Classical Heisenberg spins on the breathing pyrochlore lattice, with J₁, J₂, J₃, J₄′ and J₅

The infinite breathing pyrochlore lattice has sites (0,0,0), (2,2,0), (2,0,2), (0,2,2), repeated with periods (5,5,0), (5,0,5) and (0,5,5), with metric R² = x² + y² + z². Each site has a classical unit vector S in three dimensions, and H = Σ J Sᵢ·Sⱼ, counting each pair once, with couplings labelled by symmetry class.

class | R² | example | pairs per site
1 | 8 | (0,0,0) to (2,2,0) | 3/2
2 | 18 | (−3,−3,0) to (0,0,0) | 3/2
3 | 38 | (0,0,0) to (5,−3,2) | 6
4′ | 50 | (0,0,0) to (5,5,0) | 3
5 | 58 | (7,−3,0) to (0,0,0) | 3

Bound the ground-state energy per site, E₀, for (J₁, J₂, J₃, J₄′, J₅) = (4, 1, 1, 1, 1), (8, 1, 3, −3, 3), (20, 15, 6, 4, −4) and (8, −5, 3, 1, 2).

Decimal bounds are rounded outwards (lower ones down, upper ones up). The field that saturates the spins is rounded up, and gaps come from the printed bounds.

The Luttinger–Tisza method relaxes |S| = 1 on every site to ⟨|S|²⟩ = 1 on average. The energy is then a quadratic form in Fourier modes, so E₀ ≥ min λ(k), where λ is the lowest eigenvalue of Λ = ½ Σ J e^(ik·r), summed over the separations r from one sublattice to another. Here k·r = ux + vy + wz, and the sublattices are those of (0,0,0), (0,2,2), (2,0,2) and (2,2,0). The nonzero upper entries are
Λ₁₁ = J₄′(cos(5u+5v) + cos(5u+5w) + cos(5v+5w))
Λ₁₂ = (1/2)J₁ e^(i(2v+2w)) + (1/2)J₂ e^(i(−3v−3w)) + (1/2)J₃(e^(i(5u+2v−3w)) + e^(i(5u−3v+2w)) + e^(i(−5u+2v−3w)) + e^(i(−5u−3v+2w))) + (1/2)J₅(e^(i(7v−3w)) + e^(i(−3v+7w)))
Λ₁₃ = (1/2)J₁ e^(i(2u+2w)) + (1/2)J₂ e^(i(−3u−3w)) + (1/2)J₃(e^(i(2u+5v−3w)) + e^(i(2u−5v−3w)) + e^(i(−3u+5v+2w)) + e^(i(−3u−5v+2w))) + (1/2)J₅(e^(i(7u−3w)) + e^(i(−3u+7w)))
Λ₁₄ = (1/2)J₁ e^(i(2u+2v)) + (1/2)J₂ e^(i(−3u−3v)) + (1/2)J₃(e^(i(2u−3v+5w)) + e^(i(2u−3v−5w)) + e^(i(−3u+2v+5w)) + e^(i(−3u+2v−5w))) + (1/2)J₅(e^(i(7u−3v)) + e^(i(−3u+7v)))
Λ₂₂ = J₄′(cos(5u−5w) + cos(5u−5v) + cos(5v+5w))
Λ₂₃ = (1/2)J₁ e^(i(2u−2v)) + (1/2)J₂ e^(i(−3u+3v)) + (1/2)J₃(e^(i(2u+3v+5w)) + e^(i(2u+3v−5w)) + e^(i(−3u−2v+5w)) + e^(i(−3u−2v−5w))) + (1/2)J₅(e^(i(7u+3v)) + e^(i(−3u−7v)))
Λ₂₄ = (1/2)J₁ e^(i(2u−2w)) + (1/2)J₂ e^(i(−3u+3w)) + (1/2)J₃(e^(i(2u+5v+3w)) + e^(i(2u−5v+3w)) + e^(i(−3u+5v−2w)) + e^(i(−3u−5v−2w))) + (1/2)J₅(e^(i(7u+3w)) + e^(i(−3u−7w)))
Λ₃₃ = J₄′(cos(5u+5w) + cos(5u−5v) + cos(5v−5w))
Λ₃₄ = (1/2)J₁ e^(i(2v−2w)) + (1/2)J₂ e^(i(−3v+3w)) + (1/2)J₃(e^(i(5u+2v+3w)) + e^(i(5u−3v−2w)) + e^(i(−5u+2v+3w)) + e^(i(−5u−3v−2w))) + (1/2)J₅(e^(i(7v+3w)) + e^(i(−3v−7w)))
Λ₄₄ = J₄′(cos(5u+5v) + cos(5u−5w) + cos(5v−5w))

Symmetric points of the zone, with some exact eigenvalues, are:
k₁ = (0°, 0°, 0°): (6J₄′ − J₁ − J₂ − 4J₃ − 2J₅)/2 (×3), (3J₁ + 3J₂ + 12J₃ + 6J₄′ + 6J₅)/2
k₂ = (36°, 0°, 0°): (3J₁ − J₂ − 4J₃ − 2J₄′ − 2J₅)/2, (4J₃ − J₁ − J₂ − 2J₄′ − 2J₅)/2 (×2), (3J₂ + 6J₅ − J₁ − 4J₃ − 2J₄′)/2
k₃ = (36°, 18°, 0°): (3J₁ − J₂ − 4J₃ − 2J₄′ − 2J₅)/2, (4J₃ − J₁ − J₂ − 2J₄′ − 2J₅)/2, (3J₂ + 2J₅ − J₁ − 4J₃ − 2J₄′)/2, (4J₃ + 2J₅ − J₁ − J₂ − 2J₄′)/2
k₄ = (18°, 18°, 18°): (2J₄′ + 2J₅ − J₁ − J₂)/2 (×2), and two more

For (4, 1, 1, 1, 1), in terms of each class's mean C = ⟨Sᵢ·Sⱼ⟩, the energy per site is E = 6C₁ + (3/2)C₂ + 6C₃ + 3C₄′ + 3C₅ ≥ −39/2. A squared sum of the spins a, b, c, … of a cluster is never negative, and averaging it over the cluster's symmetry images constrains these means. Brackets give the classes of its pairs. Elaborate squares can do better than simple ones, but are listed only where they match the best bound from λ.
On the regular tetrahedron a (0,0,0), b (2,2,0), c (2,0,2), d (0,2,2) [all pairs in class 1], ⟨|a + b + c + d|²⟩ = 4 + 12C₁, so L₁ = 1 + 3C₁ ≥ 0.
On the 5-site cluster a (5,2,−3), b (0,0,0), c (5,5,0), d (2,0,2), e (0,2,2) [bd, be, de in class 1; ac in 2; ab, ad, cd, ce in 3; ae, bc in 4′], L₂ = ⟨|a + b + c + d + e|²⟩ = 5 + 6C₁ + 2C₂ + 8C₃ + 4C₄′ ≥ 0.
On the tetrahedron a (0,−3,−3), b (7,0,−3), c (5,−5,0), d (2,2,0) [ac, ad, bc, bd in 3; ab, cd in 5], ⟨|a + b + c + d|²⟩ = 4 + 8C₃ + 4C₅, so L₃ = 1 + 2C₃ + C₅ ≥ 0.
On (7,0,−3), (0,0,0), (5,5,0) [ac in 3; bc in 4′; ab in 5], L₄ = ⟨|a + b + c|²⟩ = 3 + 2C₃ + 2C₄′ + 2C₅ ≥ 0.
On the tetrahedron a (0,−3,−3), b (7,0,−3), c (7,−3,0), d (0,0,0) [ad, bc in 2; ab, ac, bd, cd in 5], ⟨|a + b + c + d|²⟩ = 4 + 4C₂ + 8C₅, so L₅ = 1 + C₂ + 2C₅ ≥ 0. So E + 127/20 = (11/10)L₁ + (9/20)L₂ + (3/5)L₃ + (3/5)L₄ + (3/5)L₅ ≥ 0.
In floating point, λ = −5/2, −5/2, −5/2, −5.0678 at the symmetric points. The least found is −5.0678, at k₄. A grid of N steps along each reciprocal period misses at most B(2π/N)²/8, where B sums bounds on Λ's second derivatives in those phases. With B = 981/50, the grids N = 8, 64, 8192 (refined only where needed, in interval arithmetic) each have the least λ = −5.06776, and so prove E₀ ≥ −6.6, −5.092, −5.0678, in 4 s. The eigenvector at (18°, 18°, 18°) would need |S|² = (3.2572, 0.2476, 0.2476, 0.2476) on the sublattices.
Collinear spins at azimuth k·r + φ on the site at r (one φ for each sublattice), with k = (0°, 0°, 0°), φ = (0°, 180°, 180°, 0°), all at polar angle 90° (as whenever none is given), have C = (−1/3, −1/3, −1/3, 1, −1/3) and E = −5/2. Noncoplanar spins with k = (0°, 17.8°, 54.2°), φ = (0°, −144°, 136.7°, 79.3°) and polar angles (171°, 9°, 90°, 90°) have C = (−0.31000, 0.03837, −0.29124, 0.33124, −0.27501) and E ≤ −3.3811. Noncoplanar spins, optimized in the 32-site cell with periods (10,10,0), (10,0,10), (0,10,10) (directions not listed), have C = (−0.32488, 0.56311, 0, −0.74570, −0.56311) and E ≤ −5.0310. So −5.0678 ≤ E₀ ≤ −5.0310. Relative to the size of the upper bound, the gaps were 288% (bonds), 26% (squares) and 0.73% (Luttinger–Tisza). The lower bound used only ⟨|S|²⟩ = 1, so it holds for every mode. The uniform mode has eigenvalue 39/2, so at magnetization M, E ≥ −5.0678 + 24.5678M², and a field h ≥ 49.14, which adds −hM, saturates the spins.

For (8, 1, 3, −3, 3), E = 12C₁ + (3/2)C₂ + 18C₃ − 9C₄′ + 9C₅ ≥ −99/2.
On the regular tetrahedron a (0,−3,−3), b (−3,0,−3), c (−3,−3,0), d (0,0,0) [all pairs in class 2], ⟨|a + b + c + d|²⟩ = 4 + 12C₂, so L₆ = 1 + 3C₂ ≥ 0. So E + 45/2 = 4L₁ + 9L₃ + (1/2)L₆ + 9(1 − C₄′) ≥ 0.
Here λ = −45/2, 3/2, −5/2, −7.6244 at the symmetric points. The least found is −45/2, at k₁.
Collinear spins with k = (0°, 0°, 0°), φ = (0°, 180°, 180°, 0°) have C = (−1/3, −1/3, −1/3, 1, −1/3) and E = −45/2. So E₀ = −45/2. The gaps were 120% (bonds) and 0 (squares).

For (20, 15, 6, 4, −4), E = 30C₁ + (45/2)C₂ + 36C₃ + 12C₄′ − 12C₅ ≥ −225/2.
On the sites of L₅, ⟨|a − b − c + d|²⟩ = 4 + 4C₂ − 8C₅, so L₇ = 1 + C₂ − 2C₅ ≥ 0.
On a (−3,0,−3), b (−3,−3,0), c (0,0,0), d (2,2,0), e (2,0,2), f (0,2,2) [cd, ce, cf, de, df, ef in 1; ab, ac, bc in 2; ad, af, be, bf in 3; ae, bd in 4′], ⟨|a + b + c + d + e + f|²⟩ = 6 + 12C₁ + 6C₂ + 8C₃ + 4C₄′, so L₈ = 3 + 6C₁ + 3C₂ + 4C₃ + 2C₄′ ≥ 0.
On a (0,−3,−3), b (−3,0,−3), c (−3,−3,0), d (2,2,0), e (2,0,2), f (0,2,2) [de, df, ef in 1; ab, ac, bc in 2; ad, ae, bd, bf, ce, cf in 3; af, be, cd in 4′], ⟨|a + b + c + d + e + f|²⟩ = 6 + 6C₁ + 6C₂ + 12C₃ + 6C₄′, so L₉ = 1 + C₁ + C₂ + 2C₃ + C₄′ ≥ 0.
On the tetrahedron a (7,0,−3), b (2,5,−3), c (0,0,0), d (5,5,0) [bd in 2; ad, bc in 3; ab, cd in 4′; ac in 5], ⟨|a − b − c + d|²⟩ = 4 − 2C₂ + 4C₃ − 4C₄′ − 2C₅, so L₁₀ = 2 − C₂ + 2C₃ − 2C₄′ − C₅ ≥ 0. So E + 57/2 = 5L₇ + (7/2)L₈ + 9L₉ + 2L₁₀ ≥ 0.
Here λ = −27/2, −31/2, −27/2, −35/2 at the symmetric points. The least found is −25.3171, at k = (21.8°, 0°, 0°). With B = 5427/50, the grids N = 8, 64, 8192 have the least λ = −24.3688, −25.3058, −25.3171, and so prove E₀ ≥ −32.8, −25.44, −25.3172, in 2 s.
Coplanar spins with k = (21.8°, 0°, 0°), φ = (0°, 0°, −178.9°, −178.9°) have C = (−0.140533, 0.044227, −0.490009, 0.116288, 0.487609) and E ≤ −25.3170. So −25.3172 ≤ E₀ ≤ −25.3170. The gaps were 344% (bonds), 13% (squares) and 0.00079% (Luttinger–Tisza, all from the grid and rounding).

For (8, −5, 3, 1, 2), E = 12C₁ − (15/2)C₂ + 18C₃ + 3C₄′ + 6C₅ ≥ −93/2.
On the tetrahedron a (0,0,0), b (5,5,0), c (2,0,2), d (0,2,2) [ac, ad, cd in 1; bc, bd in 3; ab in 4′], ⟨|a + b + c + d|²⟩ = 4 + 6C₁ + 4C₃ + 2C₄′, so L₁₁ = 2 + 3C₁ + 2C₃ + C₄′ ≥ 0. So E + 41/2 = L₁ + 6L₃ + 3L₁₁ + (15/2)(1 − C₂) ≥ 0.
Here λ = −13/2, −25/2, −33/2, −16.2986 at the symmetric points. The least found is −16.5727, at k = (23.4°, 23.4°, 0°). With B = 2163/50, the grids N = 8, 64, 8192 have the least λ = −16.5129, −16.5706, −16.57269, and so prove E₀ ≥ −19.9, −16.623, −16.5727, in 20 s. The eigenvector there would need |S|² = (1.38, 0.62, 0.62, 1.38) on the sublattices.
Coplanar spins with k = (0°, 36°, 18°), φ = (0°, 162°, 54°, 108°) have C = (−1/3, 1, −1/3, −1/3, 1/3) and E = −33/2. So −16.5727 ≤ E₀ ≤ −33/2. The gaps were 182% (bonds), 24% (squares) and 0.44% (Luttinger–Tisza).